Weighted cluster bounds for the attractive Hubbard model on a two-dimensional net with triangles, four-rings and three sites per cell at n = 1

Spin-½ electrons move on an infinite two-dimensional lattice with sites A, B and C in each cell. Each cell's bonds, with the far end's cell offset in brackets, are of four types:
  α: A–B, B–A(0,1)
  β: A–C, C–B(1,0)
  γ: A–A(0,1), B–B(0,1)
  δ: C–C(0,1)
Coordination numbers are 5 for A and B, and 4 for C.

  H = −Σ_bonds t T_ij + Σ_sites U d_i,

with T_ij = Σ_σ (c†_iσ c_jσ + h.c.), n_i = n_i↑ + n_i↓ and d_i = n_i↑ n_i↓. Here t = 1 and U = −2. There is n = 1 electron per site, and e is the ground-state energy per site. How well do clusters of 2 to 8 sites, and stars, bound e from below?

Bounds are rounded outwards (lower ones down, upper ones up), and levels are rounded down unless marked “about”. Unless stated otherwise, gaps and percentages come from the printed numbers.

Single bonds. Sharing each site's terms equally among its bonds writes H − μ Σ n_i, with μ = −1, as a sum of two-site operators h.
  α, 2 per cell (1 = A, 2 = B): h = −T_12 − 0.4(d_1 + d_2) + 0.2(n_1 + n_2). With N = 0 to 4 electrons the lowest levels are 0, −0.8, 0.2 − 0.2√101 ≥ −1.8100, −0.8 and 0.
  β, 2 per cell (1 = A, 2 = C): h = −T_12 − 0.4 d_1 − 0.5 d_2 + 0.2 n_1 + 0.25 n_2. The levels are 0, 0.225 − 0.025√1601 ≥ −0.7754, −1.7877, 0.225 − 0.025√1601 ≥ −0.7754 and 0.
  γ, 2 per cell (1 = A, 2 = A): the same h as α.
  δ, 1 per cell (1 = C, 2 = C): h = −T_12 − 0.5(d_1 + d_2) + 0.25(n_1 + n_2). The levels are 0, −0.75, 0.25 − 0.25√65 ≥ −1.7656, −0.75 and 0.
A cell has ⟨Σ n_i⟩ = 3, so e ≥ [2 × (−1.81) + 2 × (−1.7877) + 2 × (−1.81) − 1.7656 − 1 × 3]/3 ≥ −5.1937.

Stars. Give each site its own terms, with μ = −1, and half of each of its bonds. Its neighbours then enter through a single orbital 2, with hopping ½√(Σt²).
  A and B: Σt² = 5 × 1², so h = −√1.25 T_12 − 2 d_1 + n_1, with lowest levels 0, 0.5 − 0.5√6 ≥ −0.7248, 0.5 − 0.5√21 ≥ −1.7913, 0.5 − 0.5√6 ≥ −0.7248 and 0 for N = 0 to 4.
  C: Σt² = 4 × 1², so h = −T_12 − 2 d_1 + n_1, with lowest levels 0, 0.5 − 0.5√5 ≥ −0.6181, 0.5 − 0.5√17 ≥ −1.5616, 0.5 − 0.5√5 ≥ −0.6181 and 0 for N = 0 to 4.
So e ≥ [2 × (−1.7913) − 1.5616 − 1 × 3]/3 ≥ −2.7148.

Upper bounds come from trial states. Uncorrelated sites, filled at random so as to minimize just the on-site terms, have energy −1. A BCS state (on-site pair amplitudes up to 0.17) gives e ≤ −2.2751. Separate strips holding 6/7 of the bonds, in matrix-product states of bond dimension 50, give e ≤ −2.1389. A gap is the distance from a lower bound to −2.2751, relative to the energy −1 + 2.2751 = 1.2751 gained over the uncorrelated sites.

Anderson's clusters. Averaging a ground state over the lattice's symmetries keeps its energy and gives equivalent terms equal means. The equivalent sites are A ~ B. So if a cluster operator h has the same total coefficient, for each type of term, as one cell of H − μ Σ n_i, then 3e − 3μ = ⟨h⟩, which is at least the lowest level λ of h over all sectors of particle number and Sᶻ. Each bound has its own best μ, and a cluster's means refer to a mixture of the lowest states of h with the right density. Several clusters (I, II, …) may share h, and then their λ add. In equal sharing, each of them counts once for every symmetric copy that it has per cell. The table gives the lower bound on e when each total is shared equally, and when the shares are optimized. Sites are named by position, so B10 is site B of cell (1,0).
row | sites | shape | bonds | largest sector | equal weights | optimized | gap | seconds
(a) | A00 B00 A01; A00 C00 C01 | triangle; path | 2α 1γ; 1β 1δ | 9 | −3.9238 | −3.6649 | 109% | <0.1
(b) | A00 C00 A01 C01; A00 B00 A01 B01 | 4-ring; two triangles | 2β 1γ 1δ; 3α 2γ | 36 | −3.0758 | −2.9194 | 51% | 0.1
(c) | B00 A01 B01 C01; C00 A01 C01 C02 | triangle, one dangling site; star | 2α 1β 1γ; 1β 2δ | 36 | −3.6493 | −3.5504 | 100% | 0.2
(d) | A00 B00 C00 A01 C01 | triangle, 4-ring | 2α 2β 1γ 1δ | 100 | −3.0231 | −3.0018 | 57% | <0.1
(e) | A00 B00 C00 A01 B01 C01 | two triangles, 4-ring | 3α 2β 2γ 1δ | 400 | −2.9483 | −2.7867 | 40% | 0.5
(f) | B00 A01 B01 C01 A02 B02 C02 | three triangles, 4-ring | 4α 2β 3γ 1δ | 1225 | −2.8909 | −2.7301 | 36% | 1
(g) | A00 B00 C00 A01 B01 C01 A02 | three triangles, 4-ring | 4α 2β 3γ 1δ | 1225 | −2.8626 | −2.6913 | 33% | 2
(h) | A00 B00 C00 A01 B01 C01 A02 C02 | three triangles, two 4-rings | 4α 3β 3γ 2δ | 4900 | −2.7326 | −2.6029 | 26% | 9
Optimized, (f) with 7 sites beats every equal-weight row.

Number the sites as listed, from 1. Row (a) has bonds α 12 23, γ 13 in I and β 12, δ 23 in II. Its optimized weights, at μ = 0.2, round to
  h on I = −2(T_12 + T_23)/2 − 2 T_13 − 3.17(d_1 + d_3)/2 + 0.07 d_2 − 0.03(n_1 + n_3)/2 − 0.75 n_2.
  h on II = −2 T_12 − T_23 − 0.9 d_1 − 2.05 d_2 + 0.05 d_3 + 0.38 n_1 − 0.17 n_2 − 0.03 n_3.
With 0, 1, 2, … electrons the lowest levels are about 0.00, −2.93, −6.339, −6.338, −6.339, −5.06, −4.66 on I; 0.00, −2.19, −5.259, −5.256, −5.255, −3.66, −2.54 on II. The proved minima give e ≥ [−6.3394 − 5.2586 + 0.2 × 3]/3 = −3.6660. A separate certificate, not shown, has less rounded coefficients, and its own minima over all particle numbers give −3.6649.

Row (b) has bonds β 12 34, γ 13, δ 24 in I and α 12 23 34, γ 13 24 in II. Its optimized weights, at μ = −0.61, round to
  h on I = −2(T_12 + T_34)/2 − 0.93 T_13 − T_24 − 0.59(d_1 + d_3)/2 − 2(d_2 + d_4)/2 + 0.61(n_1 + n_3)/2 + 0.61(n_2 + n_4)/2.
  h on II = −1.2(T_12 + T_34)/2 − 0.8 T_23 − 1.07(T_13 + T_24)/2 − 0.04(d_1 + d_4)/2 − 3.37(d_2 + d_3)/2 + 0.04(n_1 + n_4)/2 + 0.57(n_2 + n_3)/2.
The levels are about 0.00, −1.66, −3.52, −3.44, −3.632, −3.53, −3.633, −1.82, −0.15 on I; 0.00, −1.41, −3.297, −3.288, −3.296, −3.22, −3.20, −2.67, −2.19 on II. The proved minima give e ≥ [−3.6327 − 3.2969 − 0.61 × 3]/3 ≥ −2.9199. A separate certificate with less rounded coefficients gives −2.9194.

Row (e) has bonds α 12 24 45, β 13 46, γ 14 25, δ 36. Its optimized weights, at μ = −0.57, round to
  h = −0.44 T_12 − 0.81 T_24 − 0.75 T_45 − 0.81 T_13 − 1.19 T_46 − 1.46 T_14 − 0.54 T_25 − T_36 − 0.59 d_1 − 0.64 d_2 − 2.88 d_4 + 0.11 d_5 − 1.06 d_3 − 0.94 d_6 + 0.45 n_1 − 0.12 n_2 + 1.05 n_4 − 0.24 n_5 + 0.2 n_3 + 0.37 n_6.
The levels are about 0.00, −2.15, −4.74, −5.58, −6.638, −6.59, −6.650, −6.57, −6.58, −6.27, −6.04, −4.11, −2.58. The proved minimum gives e ≥ [−6.6500 − 0.57 × 3]/3 ≥ −2.7867.

Row (g) has bonds α 12 24 45 57, β 13 46, γ 14 25 47, δ 36. In its certificate, at μ = −0.55, h is the sum over rows of the coefficient times the average of the operators.
operators | equal share | mean at equal shares (uncertified) | optimized coefficient, rounded
T_ij on α bonds, total −2:
  T_12 | 1/4 | 0.94 | −0.11
  T_24 | 1/4 | 0.54 | −0.83
  T_45 | 1/4 | 0.93 | −0.78
  T_57 | 1/4 | 0.76 | −0.28
T_ij on β bonds, total −2:
  T_13 | 1/2 | 1.45 | −0.7
  T_46 | 1/2 | 1.18 | −1.3
T_ij on γ bonds, total −2:
  T_14 | 1/3 | 0.10 | −0.96
  T_25 | 1/3 | 1.19 | −0.39
  T_47 | 1/3 | 1.01 | −0.65
d_i on A and B, total −4:
  d_1 | 1/5 | 0.40 | 0.01
  d_2 | 1/5 | 0.33 | −0.53
  d_4 | 1/5 | 0.17 | −3.44
  d_5 | 1/5 | 0.14 | 0.02
  d_7 | 1/5 | 0.39 | −0.06
d_i on C, total −2:
  d_3 | 1/2 | 0.25 | −1.11
  d_6 | 1/2 | 0.47 | −0.89
n_i on A and B, total 1.1:
  n_1 | 1/5 | 1.18 | 0.05
  n_2 | 1/5 | 1.06 | 0.17
  n_4 | 1/5 | 0.75 | 1.3
  n_5 | 1/5 | 0.64 | −0.42
  n_7 | 1/5 | 1.08 | 0
n_i on C, total 0.55:
  n_3 | 1/2 | 0.92 | 0.24
  n_6 | 1/2 | 1.31 | 0.31
The terms that leave no choice add −T_36.
The levels are about 0.00, −1.92, −4.35, −5.24, −6.31, −6.33, −6.425, −6.400, −6.423, −6.37, −6.391, −6.02, −5.75, −4.03, −2.70. The proved minimum gives e ≥ [−6.4254 − 0.55 × 3]/3 = −2.6918. A separate certificate with less rounded coefficients gives −2.6913. Equal weights let ⟨T_25⟩ exceed ⟨T_14⟩ by 1.09, and the optimum brings both to about 0.71.

Reweighting (g) gains 0.1713, or 29% of its gap at equal weights. By the unrounded bounds of separate runs, reweighting only T_ij gives 52% of that gain, only n_i gives 22% and only d_i gives 22%. Reweighting all but T_ij gives 29%, all but n_i gives 85% and all but d_i gives 79%.

The gap 0.4162 of (g) splits among the terms of H by the difference of their uncertified means:
term | coefficient per site | mean in the bound | in the best trial state | part of the gap
T_ij on α bonds | −2/3 | 0.8819 | 0.8280 | 0.036
T_ij on β bonds | −2/3 | 0.8766 | 0.8069 | 0.046
T_ij on γ bonds | −2/3 | 0.7094 | 0.5787 | 0.087
T_ij on δ bonds | −1/3 | 1.2657 | 0.7027 | 0.188
d_i on A and B | −4/3 | 0.2960 | 0.2163 | 0.106
d_i on C | −2/3 | 0.3442 | 0.4153 | −0.047

Result: −2.6029 ≤ e ≤ −2.2751, a gap of 26%. The lower bound comes from row (h), by a separate certificate that is not shown.